Exactly solvable pieces for the spin-2 Heisenberg model on the body-centred tetragonal lattice, J = (1, −2/3)

Spins 2 sit on the infinite body-centred tetragonal lattice (square layers, each over the squares' centres of the last). Its 3D cell has one site (A), and A(0,0,1) is A shifted by (0,0,1) cells. Each cell's six bonds form two symmetry classes:
class 1, J₁ = 1: A–A(0,0,1), A–A(1,−1,0) (in a layer, making sheets)
class 2, J₂ = −2/3: A–A(1,0,0), A–A(0,1,0), A–A(1,0,1), A–A(0,1,1) (between layers, making a connected net)
H = Σ J Sᵢ·Sⱼ counts each bond once, with ħ = 1. Bound the ground-state energy per site, e.

Decimal bounds are rounded outwards (lower ones down, upper ones up). Gaps and percentages come from the printed numbers.

Let cₖ be the mean of ⟨S·S⟩ over class k. The classes have 2 and 4 bonds per site, so e = 2c₁ − (8/3)c₂. An operator inequality on a small piece, averaged over its symmetry copies, constrains c₁ and c₂ in any state. Minimizing e under such constraints gives a lower bound. A piece's sites are numbered as listed, and a sum of spins shares its letter with its quantum number.

Single bonds allow −6 ≤ c₁, c₂ ≤ 4, so e ≥ −68/3, with the optimum c = (−6, 4).

Stars.
(a) On the four-arm star {A, A(0,0,1), A(0,0,−1), A(1,−1,0), A(−1,1,0)}, K = S₂+S₃+S₄+S₅ and T = S₁+K give S₁·K = (1/2)T(T+1) − (1/2)K(K+1) − 3, with minimum −18 at (K, T) = (8, 6) (next −16 at (7, 5), then −14 at (6, 4)). Its four bonds of class 1 give 4c₁ ≥ −18, which the last optimum's −24 violates.
By c₂ ≤ 4 and (a), e = (8/3)(−c₂) + (1/2)(4c₁) ≥ −32/3 − 9 = −59/3, now at c = (−9/2, 4).

Simplices gain nothing, as c = (−9/2, 4) still satisfies the one inequality kept for these pieces: 2c₁ + 4c₂ ≥ −12, from equal weights on the tetrahedron {A, A(1,0,0), A(0,1,0), A(0,0,−1)}.

Complete multipartite pieces.
(b) On the square {A, A(1,−1,1), A(0,0,1), A(1,−1,0)} (opposite corners first), K = S₁+S₂, L = S₃+S₄ and T = K+L give K·L = (1/2)T(T+1) − (1/2)L(L+1) − (1/2)K(K+1), with minimum −20 at (K, L, T) = (4, 4, 0) (next −19 at (4, 4, 1)). Its four bonds of class 1 give 4c₁ ≥ −20, which the last optimum's −18 satisfies.
They gain nothing, as c = (−9/2, 4) still satisfies all 5 inequalities kept for these pieces. The others aren't listed here.

Pieces with weighted inner bonds.
(c) On the tetrahedron {A, A(0,0,1), A(−1,0,0), A(0,−1,0)}, K = S₁+S₂, L = S₃+S₄ and T = K+L give −5K·L + 4S₃·S₄ + 4S₁·S₂ = −(5/2)T(T+1) + (9/2)L(L+1) + (9/2)K(K+1) − 48, with minimum −48 at (K, L, T) = (0, 0, 0) and (4, 4, 8) (next −45 at (1, 1, 2) and (3, 3, 6)). Its bonds 1–2, 3–4 (class 1) and 1–3, 1–4, 2–3, 2–4 (class 2), counted with their weights, give 8c₁ − 20c₂ ≥ −48, which the last optimum's −116 violates.
By (a) and (c), e = (7/30)(4c₁) + (2/15)(8c₁ − 20c₂) ≥ −21/5 − 32/5 = −53/5, now at c = (−9/2, 3/5).

Trial states give upper bounds.
Put A up, reversing with each step along the second or third axis. Then 2 of 2 and 2 of 4 bonds are antiparallel, so c = (−4, 0) and e ≤ −8.
On each antiparallel bond of class 1, with i up and j down, now apply exp(−2iθ SˣᵢSʸⱼ), and write s = sin θ, u = cos θ. These gates commute, and a partner of spin S shortens a site's mean spin by u^(2S). Summing 2S over a site's partners gives m = 16. With g = uᵐ⁻¹, a gated bond's ⟨S·S⟩ is multiplied by gᵢgⱼ + s(gᵢ + gⱼ), and any other's by u^(2S) for each partner that its ends don't share:
  c₁ = −4u³⁰ − 8su¹⁵
  c₂ = 0
At s = 0.06, c ≈ (−4.2565, 0) and e ≤ −8.5130.

Each row keeps the pieces above it, except in the last column. Gaps run from the exact fractions above to the −8.5130 of the gated state, relative to its magnitude.
pieces added | inequalities kept for these pieces (the strongest for each left side) | e ≥ | gap | e ≥ from these and single bonds
single bonds | 4 | −22.6667 | 166% | −22.6667
stars | 7 | −19.6667 | 131% | −19.6667
simplices | 1 | −19.6667 | 131% | −22.6667
complete multipartite pieces | 5 | −19.6667 | 131% | −20.6667
pieces with weighted inner bonds | 148 | −10.6000 | 25% | −10.8334
The last column also rests on:
  4c₁ − 4c₂ ≥ −21, from weights 1 (2–4, 2–5, 3–4, 3–5) and −1 (1–2, 1–3, 1–4, 1–5) on the square pyramid {A, A(1,0,0), A(0,1,1), A(0,1,0), A(1,0,1)}
  for complete multipartite pieces, e = (8/3)(−c₂) + (1/2)(4c₁) ≥ −32/3 − 10 = −62/3
  for pieces with weighted inner bonds, e = (1/18)(8c₁ − 20c₂) + (7/18)(4c₁ − 4c₂) ≥ −8/3 − 49/6 = −65/6
Of the inequalities kept in all rows together, 156 aren't printed above, as no bound in the table needs them.

So −10.6000 ≤ e ≤ −8.5130. The gated state leaves slack 0.9740 in (a) and 13.9480 in (c). Multiplied by 7/30 and 2/15, that is 11% and 89% of the gap of 2.0870. With e ≤ −8.5130, single bonds and the lettered inequalities force −4.500 ≤ c₁ ≤ −2.263; −0.183 ≤ c₂ ≤ 1.495.

Varying J₂ alone needs no new inequality. The bound is then a broken line:
J₂ | optimal c | e ≥
−2 to −5/4 | (4, 4) | 8 + 16J₂
−5/4 to 0 | (−9/2, 3/5) | −9 + (12/5)J₂
From J₂ = −2 to −5/4 the bound equals the energy of the fully polarized state, which is therefore a ground state there.